The first gap of the optical lattice cos 2x

An atom on the infinite line has H = −d²/dx² + V with V = cos 2x, of period π, in recoil units. Bound the gap between bands 1 and 2.

Bounds are rounded outwards (lower ones down, upper ones up). Percentages, and bounds on the gap for this V, come from the printed numbers.

V is even, so by Floquet theory gap n lies between the levels aₙ and bₙ that grow out of cos nx and sin nx. Here they are a₁ and b₁, of antiperiod π. Adding the amplitudes gives V ≥ v = −1.

a₁ is the lowest level among cos x, cos 3x, cos 5x, …, where
V cos x = 0.5 cos x + 0.5 cos 3x
V cos 3x = 0.5 cos x + 0.5 cos 5x
V cos 5x = 0.5 cos 3x + 0.5 cos 7x
Twice the mean of f(H − E)g, for f and g up to cos 5x, is the matrix

  [1.5 − E, 0.5, 0]
  [0.5, 9 − E, 0.5]
  [0, 0.5, 25 − E]

At E = 1.4668 its pivots in Gaussian elimination (exact in sign) are 0.0332, 0.00308 and −57.6. As one is negative, min–max gives a₁ < 1.4668. On the omitted waves H − E ≥ q² + v − E, where q ≥ 7 is the wave number. So the Schur complement is at least the matrix minus Σ uuᵀ/(q² + v − E), with u each wave's column of couplings. For the lower bound take E = 1.4667:

omitted | u | denominator
cos 7x | (0, 0, 0.5) | 49 − 1 − 1.4667 = 46.5333

The entries that change are
(3, 3): 23.5333 − 0.25/46.5333 ≈ 23.52793

The pivots become 0.0333, 0.0258 and 13.8. As none is negative, a₁ ≥ 1.4667.

b₁ is the lowest level among sin x, sin 3x, sin 5x, …, where
V sin x = −0.5 sin x + 0.5 sin 3x
V sin 3x = 0.5 sin x + 0.5 sin 5x
V sin 5x = 0.5 sin 3x + 0.5 sin 7x
Up to sin 5x the matrix is

  [0.5 − E, 0.5, 0]
  [0.5, 9 − E, 0.5]
  [0, 0.5, 25 − E]

At E = 0.4707 its pivots are 0.0293, −0.00312 and 105. As one is negative, b₁ < 0.4707. For the lower bound take E = 0.4706:

omitted | u | denominator
sin 7x | (0, 0, 0.5) | 49 − 1 − 0.4706 = 47.5294

The entries that change are
(3, 3): 24.5294 − 0.25/47.5294 ≈ 24.52414

The pivots become 0.0294, 0.0260 and 14.9. As none is negative, b₁ ≥ 0.4706.

So 0.996 ≤ a₁ − b₁ ≤ 0.9962. With other numbers of waves in each sector:

waves | b₁ | a₁ | uncertainty/gap | time
1 | [0.466, 0.501] | [1.461, 1.501] | 7.5% | 2 ms
2 | [0.470652, 0.470690] | [1.466764, 1.466814] | 0.0088% | 2 ms
3 | [0.47065435, 0.47065437] | [1.46676684, 1.46676686] | 4.0×10⁻⁶% | 2 ms

The gap therefore lies in [0.99611247, 0.99611251].

A band's Wannier function is centred on x = 0 if its two edges have the same parity, and on π/2 otherwise (Kohn, Zak). Certified with up to 24 waves, and rounded outwards:

band | bottom | top | centre
1 | a₀ ≥ −0.1218 | b₁ ≤ 0.4707 | π/2
2 | a₁ ≥ 1.4667 | b₂ ≤ 3.9792 | π/2
3 | a₂ ≥ 4.1009 | b₃ ≤ 9.0138 | π/2

Changing one amplitude:

amplitude of cos 2x | a₁ − b₁
0.25 | [0.249, 0.250]
0.5 | [0.499, 0.500]
1 | [0.996, 0.997]
2 | [1.96, 1.97]